Raising a lower bound with T1 and T2 operators, a few at a time: one Si=N bond of the molecule C[SiH]=NN with its N3–N4 bond stretched to 2.30 Å

The molecule CH₆N₂Si (SMILES C[SiH]=NN, with its heavy atoms numbered from the left), with its N3–N4 bond stretched from 1.41 to 2.30 Å. Bond lengths in Å: Si–N3 1.61. We keep 4 electrons in 4 localized RHF/cc-pVDZ orbitals, and freeze the other 36. Filled in the mean field: 1 = σ(Si–N3), 2 = π(Si–N3). Empty: 3 = π*(Si–N3), 4 = σ*(Si–N3).

Let a_p and b_p remove an up and a down electron from orbital p, and E_pq = a_p†a_q + b_p†b_q. Then H = Σ h_pq E_pq + ½ Σ (pq|rs) (E_pq E_rs − δ_qr E_ps) is defined by these rounded integrals, with h_pq = h_qp and (pq|rs) = (qp|rs) = (rs|pq). Any others are set to zero. That can drop small repulsion integrals. With that and the rounding, this H is only a model of the active space. Energies are in millihartree.
h11 = −2548, h22 = −1830, h33 = −1306, h44 = −1266, h12 = −1, h13 = −5, h14 = 290, h23 = 307, h24 = 3, h34 = 7
(11|11) = 730, (11|22) = 523, (11|33) = 409, (11|44) = 525, (22|22) = 488, (22|33) = 385, (22|44) = 416, (33|33) = 374, (33|44) = 370, (44|44) = 439
(12|12) = 70, (13|13) = 19, (14|14) = 112, (23|23) = 109, (24|24) = 26, (34|34) = 27
(11|13) = 2, (11|14) = −125, (11|23) = −105, (11|24) = −2, (11|34) = −3, (22|14) = −84, (22|23) = −111, (22|34) = −3, (33|14) = −29, (33|23) = −30, (44|14) = −65, (44|23) = −51, (44|34) = −2
(12|13) = −15, (12|23) = −2, (12|24) = −3, (12|34) = 36, (13|24) = 20, (13|34) = −2, (14|23) = 82, (24|34) = 4

E₀ is the lowest energy of this finite-basis H for N↑ = 2 up and N↓ = 2 down electrons. Write u_p = a_p†a_p and d_p = b_p†b_p for the occupations. ⟨H⟩ is linear in the moments, the expectation values of normal-ordered products, which make up the reduced density matrices (RDMs). As H is real, we can take the state to be real, so that a product and its adjoint have the same moment. We also average every state over exchanging up and down, so that ⟨d1⟩ = ⟨u1⟩ and so on. Minimizing ⟨H⟩ over all values of the moments that meet a chosen set of necessary conditions is a semidefinite program, and gives a lower bound (the variational 2-RDM method, or bootstrap).

The N-representability conditions that we impose are:
- Sum rules: ⟨(N↑ − 2)X⟩ = ⟨(N↓ − 2)X⟩ = 0, where X is 1, a_p†a_q or b_p†b_q.
- The square O†O has ⟨O†O⟩ ≥ 0 for every real combination O of the operators in a chosen basis, so that their moment matrix ⟨A†B⟩ is positive semidefinite. It has a block for each way of changing N↑ and N↓, up to exchanging them: a†a (with b†b and 1), a†b, aa, ba, a†a†, a†b†, a and a†. Complete blocks give the P (pair), Q (hole pair) and G (particle–hole) conditions.

For a cubic operator O, the three-body terms cancel in the anticommutator {O†, O} = O†O + OO†, which we take as its square. So ⟨{O†, O}⟩ ≥ 0 is one more condition on the same moments (Erdahl). Cubic operators in the basis get blocks of their own, with entries ⟨{A†, B}⟩. The blocks are a†aa (with b†ba) and b†aa, which if complete give the T2 condition, and aaa and baa, which give T1. As in the T2′ condition, block a†aa can also take linear operators L′ and L″, through ⟨(O + L′)†(O + L′) + (O + L″)(O + L″)†⟩ ≥ 0. We still write this as ⟨{O†, O}⟩, counting L′ and L″ among O's terms and marking them, as in a1′ and a1″.

This H is small enough to diagonalize, so we do that first. To make a trial state, we take the main kets of the exact lowest state, and optimize and round their amplitudes. This trial state, which we don't normalize, gives an upper bound. In its kets, pq creates the singlet pair a_p†b_q† + a_q†b_p†, and pp creates a_p†b_p†.
ψ = 1000|11 22⟩ − 178|11 33⟩ − 52|22 44⟩ + 42|11 23⟩ − 31|14 23⟩ − 23|11 44⟩ + 23|12 34⟩ + 13|33 44⟩ + 12|14 33⟩ − 8|22 33⟩ + 2|23 44⟩
Its energy is U ≈ −5625.672, and its correlation energy, counted from its first ket, is 40. The orbitals hold 1.99, 1.93, 0.07 and 0.02 electrons, each rounded separately. By the gap we mean U minus the lower bound, and by a gain or loss a rise or fall of the lower bound. We also use E₀ to judge our progress and decide when to stop.

We start with every linear and quadratic operator in the basis. The bound is then −5626.612.

At each step we look for single operators or small groups that would rule out the current minimizer, and shortlist them, mainly by cheap estimates that use ψ. We try each candidate by solving again, and keep the one that raises the bound most per operator. Those that we show or work through are picked afterwards: the winner, and a sample that favours large gains and violations. Choices are made before rounding, and ties or very near ties are broken arbitrarily. Gains, losses and computed bounds follow from the rounded gaps, so a very small gain or loss shows as zero. Moments, matrix entries, weights and other diagnostics are each rounded from unrounded values, so they can disagree in the last digits, or show as zero when small. Numbers are computed in floating point unless they are called proved. Proved bounds are rounded outwards, and the windows between them come from the printed numbers, as do percentages. By the minimizer we mean the optimal moments, taken near their analytic centre if they aren't unique.

Step 1. The gap is 0.940. We try 22 candidates, and show 7.
Gains from some candidates: b1†a3a2 → 0.026; b1†a3a2 and b2†a4a2 → 0.066; b1†a4a3, b3†a4a1 and b4†a4a2 → 0.078; b1a2a1, b4a3a1 and b3a3a2 → 0.078; b2a3a1 and b1a4a1 → 0.066; b1a4a1 → 0.026; b4a3a2 and b3a4a2 → 0.022.
A larger group can help where its members can't. So when progress is slow, we may also add many of a block's operators at once, and repeatedly drop those that the certificate needs least. Of the groups along the way that are small enough for one step (never over 14) and keep over 15% of the gain that the pruning starts with, we take the one that gains most per operator. Blocks that are hardly violated or lack fewer than four operators are left out. A dash means that the operators added gain too little to be worth pruning, or that pruning left no such group. In block a†aa the pruning starts from only 64 of the missing operators.
block | lowest eigenvalue if complete | missing operators | gain from all | group left by pruning | its gain | per operator
a†aa | −0.0042 | 96 | 0.926 | u1a4, a1†a3a2, a2†a3a1, b2†b4a2, b2†b1a3, b2†b4a3, d2a4, b3†b4a3, d3a4, d4a4 | 0.253 | 0.025
b†aa | −0.0019 | 24 | 0.677 | b1†a4a1, b1†a3a2, b2†a4a2, b2†a4a3, b3†a2a1, b3†a4a3, b4†a4a1 | 0.440 | 0.063
baa | −0.0019 | 24 | 0.677 | b2a2a1, b3a2a1, b2a3a1, b1a4a1, b1a3a2, b4a3a2, b3a4a3 | 0.440 | 0.063
We keep b2a2a1, b3a2a1, b2a3a1, b1a4a1, b1a3a2, b4a3a2 and b3a4a3.

The dual solution is a certificate: it writes ⟨H⟩ as the bound plus nonnegative terms, such as weighted squares. A term's slack is its value in ψ, so the slacks add up to the gap and show where the bound, or ψ, falls short. In a tight certificate, an operator's square can therefore have a large weight only if the operator nearly annihilates ψ. A certificate's split into squares isn't unique, so squares that we quote in different places can come from different splits. If a square averages to −v at the minimizer, forcing it up to zero should raise the bound by about kv²/2, where k is its stiffness. A new operator often gains more than that, since it allows other squares too. One extra solve gives the stiffness of every square: 1/k = gᵀ(∇²Φ)⁻¹g, where g is the gradient of that average with respect to the independent moments, and Φ = −μ Σ log det is the interior-point solver's barrier, summed over the blocks and scalar inequalities, at the central path's point with μ = gap/200.

Step 2. The gap is 0.500. We try 23 candidates, and show 10.
Terms with most slack, taking at most one from each block: the square of a1†a4 + b1†b4 + 0.53 a2†a3 + 0.53 b2†b3 + … with weight 260 has 0.25.
(a) The minimizer has ⟨u4d4⟩ = 0.0038 (0.0033 in ψ) and ⟨u1d3⟩ = 0.0342 (0.0335 in ψ). For A = b4†a4a3 and B = b1†a3a1,
⟨{A†, A}⟩ = ⟨u4⟩ + ⟨u3u4⟩ − ⟨u3d4⟩ − ⟨u4d4⟩ = 0.00177
⟨{A†, B}⟩ = ⟨a1†b4†b1a4⟩ = 0.00348, ⟨{B†, B}⟩ = ⟨u1⟩ + ⟨u1u3⟩ − ⟨u1d1⟩ − ⟨u1d3⟩ = 0.0059
So O = A − 0.6B has ⟨{O†, O}⟩ = −0.00028, against 0.000026 in ψ.
Adding b1†a3a1 and b4†a4a3 would give the enlarged matrix the lowest eigenvalue −0.00020, whose eigenvector's square has stiffness 350000, which suggests a gain of 0.007. They gain 0.009, though neither helps alone.
(b) For A = b1†a2a1 and B = b4†a4a2,
⟨{A†, A}⟩ = ⟨u1⟩ + ⟨u1u2⟩ − ⟨u1d1⟩ − ⟨u1d2⟩ = 0.00185
⟨{A†, B}⟩ = ⟨a1†b4†b1a4⟩ = 0.00348, ⟨{B†, B}⟩ = ⟨u4⟩ + ⟨u2u4⟩ − ⟨u2d4⟩ − ⟨u4d4⟩ = 0.00590
So O = A − 0.6B has ⟨{O†, O}⟩ = −0.00020, against 0.000026 in ψ.
Adding b1†a2a1 and b4†a4a2 would give eigenvalue −0.00015 and stiffness 1200000, so we expect 0.014. They gain 0.024, though neither helps alone.
(c) The minimizer has ⟨u3⟩ = 0.0376 (0.0366 in ψ). For A = b3a2a1, B = b2a4a2, C = b3a4a3 and D = b2a2a1,
⟨{A†, A}⟩ = 1 − ⟨u1⟩ − ⟨u2⟩ − ⟨u3⟩ + ⟨u1u2⟩ + ⟨u1d3⟩ + ⟨u2d3⟩ = 0.00332
⟨{A†, B}⟩ = −⟨a1†b3†b2a4⟩ = −0.00710, ⟨{B†, B}⟩ = 1 − 2⟨u2⟩ − ⟨u4⟩ + ⟨u2u4⟩ + ⟨u2d2⟩ + ⟨u2d4⟩ = 0.03419
⟨{A†, C}⟩ = ⟨a1†a2†a4a3⟩ = 0.0298, ⟨{B†, C}⟩ = ⟨a2†b2†b3a3⟩ = −0.1729, ⟨{C†, C}⟩ = 1 − 2⟨u3⟩ − ⟨u4⟩ + ⟨u3u4⟩ + ⟨u3d3⟩ + ⟨u3d4⟩ = 0.954
⟨{A†, D}⟩ = −⟨a2†a3⟩ + ⟨d1a2†a3⟩ + ⟨d2a2†a3⟩ = 0.0416, ⟨{B†, D}⟩ = ⟨a1†a4⟩ − ⟨u2a1†a4⟩ − ⟨d2a1†a4⟩ = −0.0025, ⟨{C†, D}⟩ = 0, ⟨{D†, D}⟩ = 1 − ⟨u1⟩ − 2⟨u2⟩ + ⟨u1u2⟩ + ⟨u1d2⟩ + ⟨u2d2⟩ = 0.95
So O = A + 0.5B + 0.06C − 0.04D has ⟨{O†, O}⟩ = −0.00030, against 0.000047 in ψ.
Adding b2a4a2 would give eigenvalue −0.00042 and stiffness 650000, so we expect 0.057. It gains 0.080.
Gains from other candidates: b2†a3a1, b3†a3a1 and b4†a4a1 → 0.004; b2†a3a2 and b4†a4a3 → 0.008; b1a2a1 → 0.018; b3a3a1 → 0.002; b4a3a1 → 0.010; b4a4a1 → 0.039; b2a4a3 → 0.034.
We keep b2a4a2, which takes three electrons from π(Si–N3) and σ*(Si–N3). To see why b2a4a2 and b3a4a3 go together, note that (b2a4a2)†|11 33⟩ = (b3a4a3)†|11 22⟩. These kets have amplitudes −178 and 1000 in ψ, so they cancel in the adjoint of b2a4a2 + 0.18 b3a4a3. Its square averages to 0.0025 in ψ, against 0.033 for b2a4a2 alone. The new certificate has b2a4a2 in the square of b3a2a1 + 0.63 b2a4a2 + 0.49 b1a4a1 + 0.07 b3a4a3 + …, with weight 168, and its cross terms with b2a4a2 supply 103 of the coefficient 140 of ⟨a1†b1†b2a2⟩ in ⟨H⟩.

Step 3. The gap is 0.420. We try 23 candidates, and show 8.
Slack in each block or other part of the certificate, leaving out any that rounds to zero: a†a 0.302, a†b 0.012, ba 0.063, a†b† 0.031, baa 0.012.
The minimizer has ⟨u3⟩ = 0.0374 (0.0366 in ψ). For A = b3a2a1, B = b4a3a2, C = b2a3a1 and D = b3a3a1,
⟨{A†, A}⟩ = 1 − ⟨u1⟩ − ⟨u2⟩ − ⟨u3⟩ + ⟨u1u2⟩ + ⟨u1d3⟩ + ⟨u2d3⟩ = 0.003507
⟨{A†, B}⟩ = −⟨a1†b3†b4a3⟩ = 0.000759, ⟨{B†, B}⟩ = 1 − ⟨u2⟩ − ⟨u3⟩ − ⟨u4⟩ + ⟨u2u3⟩ + ⟨u2d4⟩ + ⟨u3d4⟩ = 0.000886
⟨{A†, C}⟩ = ⟨a2†b3†b2a3⟩ = 0.004850, ⟨{B†, C}⟩ = ⟨a1†b2†b4a2⟩ = 0.000815, ⟨{C†, C}⟩ = 1 − ⟨u1⟩ − ⟨u2⟩ − ⟨u3⟩ + ⟨u1u3⟩ + ⟨u1d2⟩ + ⟨u2d3⟩ = 0.00745
⟨{A†, D}⟩ = −⟨a2†a3⟩ + ⟨u1a2†a3⟩ + ⟨d3a2†a3⟩ = −0.007445, ⟨{B†, D}⟩ = ⟨a1†b3†b4a2⟩ = −0.00489, ⟨{C†, D}⟩ = −⟨a2†a3⟩ + ⟨d1a2†a3⟩ + ⟨d3a2†a3⟩ = −0.00747, ⟨{D†, D}⟩ = 1 − ⟨u1⟩ − 2⟨u3⟩ + ⟨u1u3⟩ + ⟨u1d3⟩ + ⟨u3d3⟩ = 0.03408
So O = A + 0.8B − 0.5C + 0.22D has ⟨{O†, O}⟩ = −0.000055, against 0.000051 in ψ.
Adding b3a3a1 would give eigenvalue −0.000090 and stiffness 1000000, so we expect 0.004. It gains 0.005.
Other candidates:
add | lowest eigenvector of the enlarged matrix | eigenvalue −v | eigenvector's square in ψ | k | kv²/2 | gain
b2†a4a3, b3†a4a3, b4†a3a2 | 0.9 b4†a3a2 − 0.4 b3†a4a3 + 0.04 b2†a4a3 | −0.00031 | 0.00027 | 410000 | 0.020 | 0.019
b3†a4a2, b3†a4a3, b4†a3a2 | 0.9 b4†a3a2 − 0.3 b3†a4a3 + 0.2 b3†a4a2 | −0.00024 | 0.00017 | 650000 | 0.019 | 0.018
b1a2a1 | 0.6 b1a4a1 − 0.6 b1a3a2 + 0.5 b3a2a1 − 0.008 b1a2a1 + … | −0.000065 | 0.000074 | 3000000 | 0.006 | 0.015
b4a4a1 | 0.7 b4a4a1 − 0.5 b3a2a1 − 0.2 b1a4a1 + 0.2 b1a3a2 + … | −0.00069 | 0.00010 | 190000 | 0.045 | 0.038
b3a3a2 | 0.6 b3a2a1 + 0.5 b1a4a1 + 0.4 b2a3a1 − 0.2 b3a3a2 + … | −0.000016 | 0.000030 | 1500000 | <0.001 | 0.001
b1a4a3 | 0.6 b3a2a1 − 0.5 b1a3a2 + 0.5 b1a4a1 − 0.1 b1a4a3 + … | −0.000021 | 0.000033 | 7000000 | 0.002 | 0.004
b2a4a3 | 0.7 b4a3a2 − 0.6 b2a4a3 + 0.3 b2a4a2 − 0.3 b1a4a1 + … | −0.00031 | 0.000011 | 430000 | 0.021 | 0.022
We keep b4a4a1, which takes three electrons from σ(Si–N3) and σ*(Si–N3). Note that b4a4a1|11 44⟩ = b2a2a1|11 22⟩. These kets have amplitudes −23 and 1000 in ψ, so they cancel in b4a4a1 + 0.023 b2a2a1. Its square averages to 0.000057 in ψ, against 0.00057 for b4a4a1 alone. The new certificate has b4a4a1 in the square of b1a3a2 − 0.79 b1a4a1 + 0.49 b4a4a1 + 0.022 b2a2a1 + …, with weight 152, and its cross terms with b4a4a1 supply −118 of the coefficient −500 of ⟨d1a1†a4⟩ in ⟨H⟩.

Step 4. The gap is 0.382. We try 23 candidates, and show 9.
(a) For A = b1†a2a1 and B = b4†a4a2,
⟨{A†, A}⟩ = ⟨u1⟩ + ⟨u1u2⟩ − ⟨u1d1⟩ − ⟨u1d2⟩ = 0.00200
⟨{A†, B}⟩ = ⟨a1†b4†b1a4⟩ = 0.00349, ⟨{B†, B}⟩ = ⟨u4⟩ + ⟨u2u4⟩ − ⟨u2d4⟩ − ⟨u4d4⟩ = 0.00579
So O = A − 0.6B has ⟨{O†, O}⟩ = −0.00010, against 0.000026 in ψ.
Adding b1†a2a1 and b4†a4a2 would give eigenvalue −0.000071 and stiffness 2200000, so we expect 0.006. They gain 0.008, though neither helps alone.
(b) The minimizer has ⟨u3⟩ = 0.0373 (0.0366 in ψ) and ⟨u4⟩ = 0.0080 (0.0076 in ψ). For A = b4a3a2, B = b2a4a3 and C = b3a4a3,
⟨{A†, A}⟩ = 1 − ⟨u2⟩ − ⟨u3⟩ − ⟨u4⟩ + ⟨u2u3⟩ + ⟨u2d4⟩ + ⟨u3d4⟩ = 0.00091
⟨{A†, B}⟩ = −⟨a2†b4†b2a4⟩ = 0.00153, ⟨{B†, B}⟩ = 1 − ⟨u2⟩ − ⟨u3⟩ − ⟨u4⟩ + ⟨u2d3⟩ + ⟨u2d4⟩ + ⟨u3u4⟩ = 0.00355
⟨{A†, C}⟩ = −⟨a2†b4†b3a4⟩ = −0.0002, ⟨{B†, C}⟩ = −⟨a2†a3⟩ + ⟨d3a2†a3⟩ + ⟨d4a2†a3⟩ = −0.0410, ⟨{C†, C}⟩ = 1 − 2⟨u3⟩ − ⟨u4⟩ + ⟨u3u4⟩ + ⟨u3d3⟩ + ⟨u3d4⟩ = 0.95
So O = A − 0.8B − 0.03C has ⟨{O†, O}⟩ = −0.00037, against 0.000021 in ψ.
Adding b2a4a3 would give eigenvalue −0.00026 and stiffness 550000, so we expect 0.019. It gains 0.030.
(c) For A = b2†a3a2, B = b4†a4a3 and C = b3†a4a2,
⟨{A†, A}⟩ = ⟨u2⟩ + ⟨u2u3⟩ − ⟨u2d2⟩ − ⟨u2d3⟩ = 0.00095
⟨{A†, B}⟩ = ⟨a2†b4†b2a4⟩ = −0.00153, ⟨{B†, B}⟩ = ⟨u4⟩ + ⟨u3u4⟩ − ⟨u3d4⟩ − ⟨u4d4⟩ = 0.00201
⟨{A†, C}⟩ = −⟨a2†b4†b3a3⟩ = 0.0011, ⟨{B†, C}⟩ = −⟨a2†b4†b3a3⟩ = 0.0011, ⟨{C†, C}⟩ = ⟨u3⟩ + ⟨u2u4⟩ − ⟨u2d3⟩ − ⟨u3d4⟩ = 0.03
So O = A + 0.7B − 0.05C has ⟨{O†, O}⟩ = −0.00032, against 0.00015 in ψ.
Adding b2†a3a2, b3†a4a2 and b4†a4a3 would give eigenvalue −0.00020 and stiffness 640000, so we expect 0.013. They gain 0.015, though none of them helps alone.
Gains from other candidates: b4a2a1, b2a4a1 and b4a4a2 → 0.031; b3a3a1 → 0.009; b3a4a1 → 0.006; b2a3a2 → 0.002; b3a3a2 → 0.002; b3a4a2 → 0.023.
We keep b2a4a3, which takes three electrons from π(Si–N3), π*(Si–N3) and σ*(Si–N3). Since b2a4a3 takes an electron from the nearly empty σ*(Si–N3), and its adjoint puts an electron into the nearly full π(Si–N3), both nearly annihilate ψ, and its square averages to only 0.0035 there. The new certificate has b2a4a3 in the square of b4a4a1 + 0.73 b4a3a2 − 0.3 b2a4a3 + 0.09 b2a4a2 + …, with weight 365.

Step 5. The gap is 0.352. We try 22 candidates, and show 7.
Terms with most slack: the square of a1†a4 + b1†b4 + 0.27 a2†a3 + 0.27 b2†b3 + … with weight 437 has 0.19.
add | eigenvector | −v | in ψ | k | kv²/2 | gain
b1†a2a1, b1†a4a2, b4†a4a2 | 0.9 b1†a2a1 − 0.5 b4†a4a2 + 0.03 b1†a4a2 | −0.000075 | 0.0000026 | 2000000 | 0.006 | 0.007
b1a2a1 | 0.8 b1a4a1 + 0.4 b3a2a1 − 0.3 b1a3a2 − 0.014 b1a2a1 + … | −0.00018 | 0.00018 | 2000000 | 0.032 | 0.045
b4a3a1 | 0.8 b1a4a1 + 0.4 b3a2a1 − 0.3 b1a3a2 + 0.1 b4a3a1 + … | −0.000092 | 0.000092 | 3400000 | 0.014 | 0.029
b2a3a2 | 0.6 b4a3a2 − 0.5 b2a3a2 − 0.5 b2a4a3 − 0.2 b4a4a1 + … | −0.00019 | 0.00016 | 79000 | 0.001 | 0.002
b4a4a2 | 0.8 b1a4a1 − 0.3 b4a4a1 − 0.3 b4a3a2 − 0.023 b4a4a2 + … | −0.000015 | 0.000022 | 18000000 | 0.002 | 0.005
b1a4a3 | 0.8 b1a4a1 + 0.4 b3a2a1 − 0.3 b1a3a2 − 0.2 b1a4a3 + … | −0.000071 | 0.000072 | 2000000 | 0.005 | 0.016
b4a4a3 | 0.8 b4a3a2 − 0.6 b2a4a3 − 0.2 b4a4a1 − 0.018 b4a4a3 + … | −0.00024 | 0.00030 | 460000 | 0.013 | 0.019
We keep b1a2a1, which takes three electrons from σ(Si–N3) and π(Si–N3).

Step 6. The gap is 0.307. We try 29 candidates, and show 8.
add | eigenvector | −v | in ψ | k | kv²/2 | gain
b1†a2a1, b1†a4a2, b4†a4a2 | 0.9 b1†a2a1 − 0.5 b4†a4a2 + 0.025 b1†a4a2 | −0.000062 | 0.0000027 | 1600000 | 0.003 | 0.004
b1†a2a1, b3†a3a2, b4†a4a2 | 0.6 b3†a3a2 + 0.6 b4†a4a2 − 0.5 b1†a2a1 | −0.00011 | <0.000001 | 1200000 | 0.007 | 0.009
b1†a2a1, b4†a4a2 | 0.9 b1†a2a1 − 0.5 b4†a4a2 | −0.000042 | 0.000019 | 1600000 | 0.001 | 0.002
b4a2a1, b4a3a1, b4a4a2 | 0.8 b4a3a1 + 0.4 b4a2a1 + 0.3 b4a4a2 + 0.2 b4a3a2 + … | −0.00026 | 0.000008 | 330000 | 0.011 | 0.016
b3a3a1 | 0.4 b1a3a2 − 0.4 b2a4a2 − 0.4 b2a3a1 + 0.4 b3a3a1 + … | −0.000068 | 0.000017 | 930000 | 0.002 | 0.005
b4a3a1, b4a4a2 | 0.7 b4a3a2 + 0.4 b4a3a1 − 0.4 b2a4a3 + 0.4 b4a4a1 + … | −0.000068 | 0.000065 | 360000 | 0.001 | 0.001
b2a4a1 | 0.6 b2a4a2 + 0.5 b3a2a1 − 0.4 b4a3a2 − 0.2 b2a4a1 + … | −0.000025 | 0.000039 | 1200000 | <0.001 | 0.000
b3a4a2 | 0.6 b4a3a2 − 0.5 b2a4a2 − 0.4 b3a4a2 − 0.3 b3a2a1 + … | −0.000084 | 0.000011 | 1600000 | 0.006 | 0.008
We keep b3a4a2, which takes three electrons from π(Si–N3), π*(Si–N3) and σ*(Si–N3). Since b3a4a2 takes an electron from the nearly empty σ*(Si–N3), and its adjoint puts an electron into the nearly full π(Si–N3), both nearly annihilate ψ, and its square averages to only 0.0073 there. The new certificate has b3a4a2 in the square of b4a3a2 − 0.44 b3a4a2 − 0.37 b2a4a2 + 0.14 b1a4a1 + …, with weight 143, and its cross terms with b3a4a2 supply −17 of the coefficient −60 of ⟨a1†b1†b3a2⟩ in ⟨H⟩.

Step 7. The gap is 0.299. We try 27 candidates, and show 6.
add | eigenvector | −v | in ψ | k | kv²/2 | gain
b1†a2a1, b3†a3a2, b4†a4a2 | 0.6 b3†a3a2 + 0.6 b4†a4a2 − 0.5 b1†a2a1 | −0.000077 | 0.0000007 | 2100000 | 0.006 | 0.007
b1a3a1 | 0.7 b4a3a2 + 0.5 b1a4a1 + 0.4 b4a4a1 − 0.011 b1a3a1 + … | −0.0000037 | 0.000011 | 28000000 | <0.001 | 0.001
b3a3a1 | 0.5 b3a4a2 − 0.5 b3a2a1 + 0.5 b3a3a1 − 0.4 b4a3a2 + … | −0.000033 | 0.000013 | 1800000 | 0.001 | 0.005
b4a3a1, b1a4a3 | 0.6 b1a4a3 + 0.5 b1a4a1 + 0.4 b4a3a1 + 0.3 b1a3a2 + … | −0.000083 | 0.000020 | 390000 | 0.001 | 0.001
b2a3a2 | 0.7 b4a3a2 − 0.5 b2a4a3 − 0.3 b2a3a2 + 0.2 b2a3a1 + … | −0.000050 | 0.000070 | 130000 | <0.001 | 0.000
b3a3a2 | 0.6 b1a3a2 − 0.4 b3a2a1 − 0.4 b4a4a1 − 0.1 b3a3a2 + … | −0.0000063 | 0.000014 | 2400000 | <0.001 | 0.000
We keep b3a3a1, which takes three electrons from σ(Si–N3) and π*(Si–N3).

Step 8. The gap is 0.294. We try 23 candidates, and show 6.
Gains from some candidates: b1†a2a1 and b4†a4a2 → 0.000; b3†a3a2 and b4†a4a2 → 0.000; b4a2a1 → 0.000; b3a4a1 and b1a4a3 → 0.001; b1a4a2 → 0.001; b4a4a3 → 0.002.
We again add many operators at once and prune them. In block a†aa the pruning starts from only 64 of the missing operators.
block | lowest eigenvalue if complete | missing operators | gain from all | group left by pruning | its gain | per operator
a†aa | −0.00095 | 96 | 0.280 | u1a4, a2†a4a3, a3†a2a1, d1a1, b1†b4a1, d1a4, b1†b4a4, b2†b3a1, b2†b4a3, b2†b3a4, b3†b4a3, b4†b1a1, d4a1, a1″ | 0.020 | 0.0014
b†aa | −0.00024 | 24 | 0.031 | b1†a2a1, b3†a3a2, b4†a4a2 | 0.012 | 0.0040
baa | −0.00024 | 11 | 0.031 | b4a3a1, b3a4a1, b1a4a3 | 0.013 | 0.0043
We keep b4a3a1, b3a4a1 and b1a4a3.

Step 9. The gap is 0.281. We try 13 candidates, and show 8.
Slack by part: a†a 0.198, a†b 0.003, ba 0.045, a†b† 0.017, baa 0.018.
The minimizer has ⟨u4⟩ = 0.00792 (0.00760 in ψ) and ⟨u3⟩ = 0.0370 (0.0366 in ψ). For A = b4a3a1, B = b4a2a1, C = b4a4a2 and D = b1a2a1,
⟨{A†, A}⟩ = 1 − ⟨u1⟩ − ⟨u3⟩ − ⟨u4⟩ + ⟨u1u3⟩ + ⟨u1d4⟩ + ⟨u3d4⟩ = 0.005885
⟨{A†, B}⟩ = −⟨a2†a3⟩ + ⟨u1a2†a3⟩ + ⟨d4a2†a3⟩ = 0.000200, ⟨{B†, B}⟩ = 1 − ⟨u1⟩ − ⟨u2⟩ − ⟨u4⟩ + ⟨u1u2⟩ + ⟨u1d4⟩ + ⟨u2d4⟩ = 0.00218
⟨{A†, C}⟩ = ⟨a1†a3†a4a2⟩ = −0.012200, ⟨{B†, C}⟩ = ⟨a1†a4⟩ − ⟨u2a1†a4⟩ − ⟨d4a1†a4⟩ = −0.00340, ⟨{C†, C}⟩ = 1 − ⟨u2⟩ − 2⟨u4⟩ + ⟨u2u4⟩ + ⟨u2d4⟩ + ⟨u4d4⟩ = 0.03489
⟨{A†, D}⟩ = ⟨a1†b2†b3a4⟩ = −0.05265, ⟨{B†, D}⟩ = −⟨a1†a4⟩ + ⟨d1a1†a4⟩ + ⟨d2a1†a4⟩ = −0.0007, ⟨{C†, D}⟩ = −⟨a1†b1†b4a4⟩ = 0.0539, ⟨{D†, D}⟩ = 1 − 2⟨u1⟩ − ⟨u2⟩ + ⟨u1u2⟩ + ⟨u1d1⟩ + ⟨u1d2⟩ = 0.956
So O = A + 0.4B + 0.34C + 0.037D has ⟨{O†, O}⟩ = −0.000046, against 0.0000084 in ψ.
Adding b4a2a1 and b4a4a2 would give eigenvalue −0.000093 and stiffness 660000, so we expect 0.003. They gain 0.009, and separately they gain 0.001 and 0.001.
Gains from other candidates: b4a2a1 → 0.001; b4a2a1 and b2a4a1 → 0.002; b4a2a1, b2a3a2 and b4a4a2 → 0.010; b2a4a1 → 0.001; b3a3a2 → 0.001; b4a4a2 → 0.001; b4a4a3 → 0.001.
We keep b4a2a1 and b4a4a2. The new certificate has b4a4a2 in the square of b3a4a1 + 0.53 b4a3a1 − 0.42 b1a4a3 + 0.39 b4a4a2 + …, with weight 136, and its cross terms with b4a4a2 supply 106 of the coefficient 144 of ⟨a1†b3†b4a2⟩ in ⟨H⟩.

At steps 6 and 9 we also tried adding many operators at once and pruning them, but got no better small group. With 18 operators added, the bound is −5625.944 and the gap is 0.272. We stop here, after trying two more steps and undoing them, because they gain little per operator. The first one's best candidate, b1a3a1, b2a4a1 and b4a4a3, found by adding many operators at once and pruning them, would gain 0.007, which is only 0.0023 per operator.

To judge what completing one block would gain, we can add up kv²/2 over the negative eigenvectors that it would have at the last minimizer:
block | lowest eigenvalue | Σ kv²/2 | gain
a†aa | −0.00071 | 0.22 | 0.258
b†aa | −0.000058 | 0.003 | 0.009
aaa | 0 | 0 | 0.000
baa | −0.000058 | 0.003 | 0.009
Completing every cubic block would leave a gap of 0.014.

To see which of the first 8 choices still matter, we take each out of the final basis in turn:
operators | gain when added | loss if removed now
b2a2a1, b3a2a1, b2a3a1, b1a4a1, b1a3a2, b4a3a2, b3a4a3 | 0.440 | 0.538
b2a4a2 | 0.080 | 0.005
b4a4a1 | 0.038 | 0.020
b2a4a3 | 0.030 | 0.018
b1a2a1 | 0.045 | 0.013
b3a4a2 | 0.008 | 0.004
b3a3a1 | 0.005 | 0.006
b4a3a1, b3a4a1, b1a4a3 | 0.013 | 0.021

The sum-of-squares certificate for the conditions that we chose, rounded to rational numbers and verified in exact arithmetic, proves E₀ ≥ −5625.945. These are some of its main squares:
weight | operator | slack
435 | b1a4a1 + 0.44 b3a2a1 + 0.39 b2a3a1 + 0.27 b4a3a2 + … | 0.012
375 | b4a4a1 + 0.59 b4a3a2 − 0.46 b2a4a3 − 0.27 b3a3a1 + … | 0.002
221 | b3a4a1 − 0.64 b1a4a3 + 0.26 b4a2a1 + 0.24 b4a4a2 + … | 0.001
166 | b1a3a2 − 0.67 b3a2a1 + 0.14 b2a4a3 + 0.11 b3a3a1 + … | 0.003
125 | b4a3a2 + 0.48 b2a4a3 + 0.36 b3a3a1 − 0.32 b3a4a2 + … | 0.0005
121 | b4a3a1 + 0.39 b1a4a3 + 0.28 b4a2a1 + 0.25 b4a4a2 + … | 0.001

With the trial state, we have proved −5625.945 ≤ E₀ ≤ −5625.672, a window of 0.273, or 0.68% of ψ's correlation energy. Our earlier diagonalization gave E₀ ≈ −5625.685, so the lower bound is off by 0.260 and the upper by 0.013.